Which solvable potential comes closest to the Cornell potential for bottomonium?

In the continuum in three dimensions, H = −0.2∇² + V(r), in GeV and GeV⁻¹, for two quarks of mass 5, with V(r) = −0.25/r + 0.15r. With n radial nodes, bound the levels (n = 0, ℓ = 0), (n = 1, ℓ = 0), (n = 0, ℓ = 2) and (n = 1, ℓ = 1) by pointwise comparison with solvable potentials. Errors, in brackets, are relative to the kinetic energy.

Bounds are rounded outwards (lower ones down, upper ones up); bounds on U − W may have an extra margin. Errors and the gap come from the printed numbers.

Let U be V plus the centrifugal term. If U − W ≥ c everywhere, min–max puts each level above c plus W's level, and U − W ≤ c puts it below. Each c is proved in interval arithmetic, for rounded parameters. Only some of the forms tried are listed. On each side the last is the best, leaving aside any that barely improves on a simpler one. Errors are measured from the middle of the node count's interval.

For n = 0, ℓ = 0, U = −0.25/r + 0.15r, and a validated node count gives 0.1619 < E < 0.1620, with a kinetic energy near 0.230.
- The Coulomb form, W = 0.2[s(s − 1)/r² − b/r], has the level 0.2[−b²/(2n + 2s)²]. With s = 1 and b = 2: W = −0.4/r and U − W ≥ 0.2999, tightest at r ≈ 1.0. Adding 0.2[−(2/2)²] ≈ −0.2000 gives E ≥ 0.099 (27%).
- The Pöschl–Teller form, W = 0.2[α²s(s − 1)/sinh²(αr) − α²b(b + 1) sech²(αr)], has the level 0.2[−α²(b − s − 2n)²] if b > s + 2n. With α = 0.88, s = 0.75 and b = 1.62: W = −0.02904/sinh²(0.88r) − 0.657372672 sech²(0.88r) and U − W ≥ 0.2312, tightest at r ≈ 0.32 and 1.5. Adding 0.2[−(0.88·0.87)²] ≈ −0.11723 gives E ≥ 0.113 (21%).
- From below, the search found no gain from moving s away from 1 in the Coulomb form.
- The oscillator form, W = 0.2[s(s − 1)/r² + b²r²], has the level 0.2[b(4n + 2s + 1)]. With s = 1 and b = 0.658: W = 0.0865928r² and U − W ≤ −0.1364, tightest at r ≈ 1.5. Adding 0.2[0.658·3] ≈ 0.3948 gives E ≤ 0.259 (42%).
- The trigonometric Rosen–Morse form, W = 0.2[s(s − 1)α²/sin²(αr) − bα cot(αr)], has the level 0.2[−b²/(2n + 2s)² + α²(n + s)²] inside a wall at π/α. With α = 0.82, s = 1.07 and b = 1.68: W = 0.010072552/sin²(0.82r) − 0.27552 cot(0.82r) and U − W ≤ 0.1477, tightest at r ≈ 0.40 and 1.8. Adding 0.2[0.8774² − (1.68/2.14)²] ≈ 0.0307 gives E ≤ 0.179 (7.4%).
- From above, the search found no gain from moving s away from 1 in the oscillator form.
The gap is 29%. This is how far the two best curves lie from U:
r | 0.29 | 0.65 | 1.2 | 2 | 2.9
probability inside r | 2% | 15% | 49% | 86% | 98%
Pöschl–Teller, below | 0.0029 | 0.0431 | 0.0118 | 0.0209 | 0.1341
trigonometric Rosen–Morse, above | 0.0111 | 0.0068 | 0.0074 | 0.0019 | 0.1078

For n = 1, ℓ = 0, U = −0.25/r + 0.15r, and a validated node count gives 0.5331 < E < 0.5332, with a kinetic energy near 0.278.
- Coulomb, with s = 1 and b = 4.1: W = −0.82/r and U − W ≥ 0.5848, tightest at r ≈ 1.9. Adding 0.2[−(4.1/4)²] ≈ −0.2101 gives E ≥ 0.374 (57%).
- Pöschl–Teller, with α = 0.43, s = 0.69 and b = 4.61: W = −0.007910022/sinh²(0.43r) − 0.956380458 sech²(0.43r) and U − W ≥ 0.6193, tightest at r ≈ 0.34 and 3.1. Adding 0.2[−(0.43·1.92)²] ≈ −0.13632 gives E ≥ 0.482 (18%).
- Oscillator, with s = 1 and b = 0.383: W = 0.0293378r² and U − W ≤ 0.1027, tightest at r ≈ 3.0. Adding 0.2[0.383·7] ≈ 0.5362 gives E ≤ 0.639 (38%).
- Trigonometric Rosen–Morse, with α = 0.54, s = 1.24 and b = 2.59: W = 0.017356032/sin²(0.54r) − 0.27972 cot(0.54r) and U − W ≤ 0.342, tightest at r ≈ 0.49 and 3.4. Adding 0.2[1.2096² − (2.59/4.48)²] ≈ 0.2258 gives E ≤ 0.568 (13%).

For n = 0, ℓ = 2, U = −0.25/r + 0.15r + 1.2/r², and a validated node count gives 0.61015 < E < 0.61016, with a kinetic energy near 0.266.
- Coulomb, with s = 3 and b = 6.64: W = 1.2/r² − 1.328/r and U − W ≥ 0.8042, tightest at r ≈ 2.7. Adding 0.2[−(6.64/6)²] ≈ −0.2449 gives E ≥ 0.559 (19%).
- Pöschl–Teller, with α = 0.2, s = 2.66 and b = 10.8: W = 0.0353248/sinh²(0.2r) − 1.01952 sech²(0.2r) and U − W ≥ 1.13713, tightest at r ≈ 3.7. Adding 0.2[−(0.2·8.14)²] ≈ −0.53008 gives E ≥ 0.6070 (1.2%).
- Oscillator, with s = 3 and b = 0.385: W = 1.2/r² + 0.029645r² and U − W ≤ 0.0999, tightest at r ≈ 3.0. Adding 0.2[0.385·7] ≈ 0.5390 gives E ≤ 0.639 (11%).
- Trigonometric Rosen–Morse, with α = 0.35, s = 3.63 and b = 6.49: W = 0.23389905/sin²(0.35r) − 0.4543 cot(0.35r) and U − W ≤ 0.45105, tightest at r ≈ 1.9 and 3.6. Adding 0.2[1.2705² − (6.49/7.26)²] ≈ 0.16301 gives E ≤ 0.6141 (1.5%).

For n = 1, ℓ = 1, U = −0.25/r + 0.15r + 0.4/r², and a validated node count gives 0.7094 < E < 0.7095, with a kinetic energy near 0.304.
- Coulomb, with s = 2 and b = 6.68: W = 0.4/r² − 1.336/r and U − W ≥ 0.8072, tightest at r ≈ 2.7. Adding 0.2[−(6.68/6)²] ≈ −0.2479 gives E ≥ 0.559 (49%).
- Pöschl–Teller, with α = 0.22, s = 1.69 and b = 10: W = 0.011287848/sinh²(0.22r) − 1.0648 sech²(0.22r) and U − W ≥ 1.0839, tightest at r ≈ 1.1 and 4.2. Adding 0.2[−(0.22·6.31)²] ≈ −0.3854 gives E ≥ 0.698 (3.8%).
- Oscillator, with s = 2 and b = 0.339: W = 0.4/r² + 0.0229842r² and U − W ≤ 0.1729, tightest at r ≈ 3.7. Adding 0.2[0.339·9] ≈ 0.6102 gives E ≤ 0.784 (25%).
- Trigonometric Rosen–Morse, with α = 0.37, s = 2.6 and b = 5.49: W = 0.1139008/sin²(0.37r) − 0.40626 cot(0.37r) and U − W ≤ 0.4864, tightest at r ≈ 1.2 and 4.4. Adding 0.2[1.332² − (5.49/7.2)²] ≈ 0.2386 gives E ≤ 0.725 (5.1%).

By these comparisons, the step from (n = 1, ℓ = 0) up to (n = 0, ℓ = 2) is between 0.039 and 0.133, which proves their order.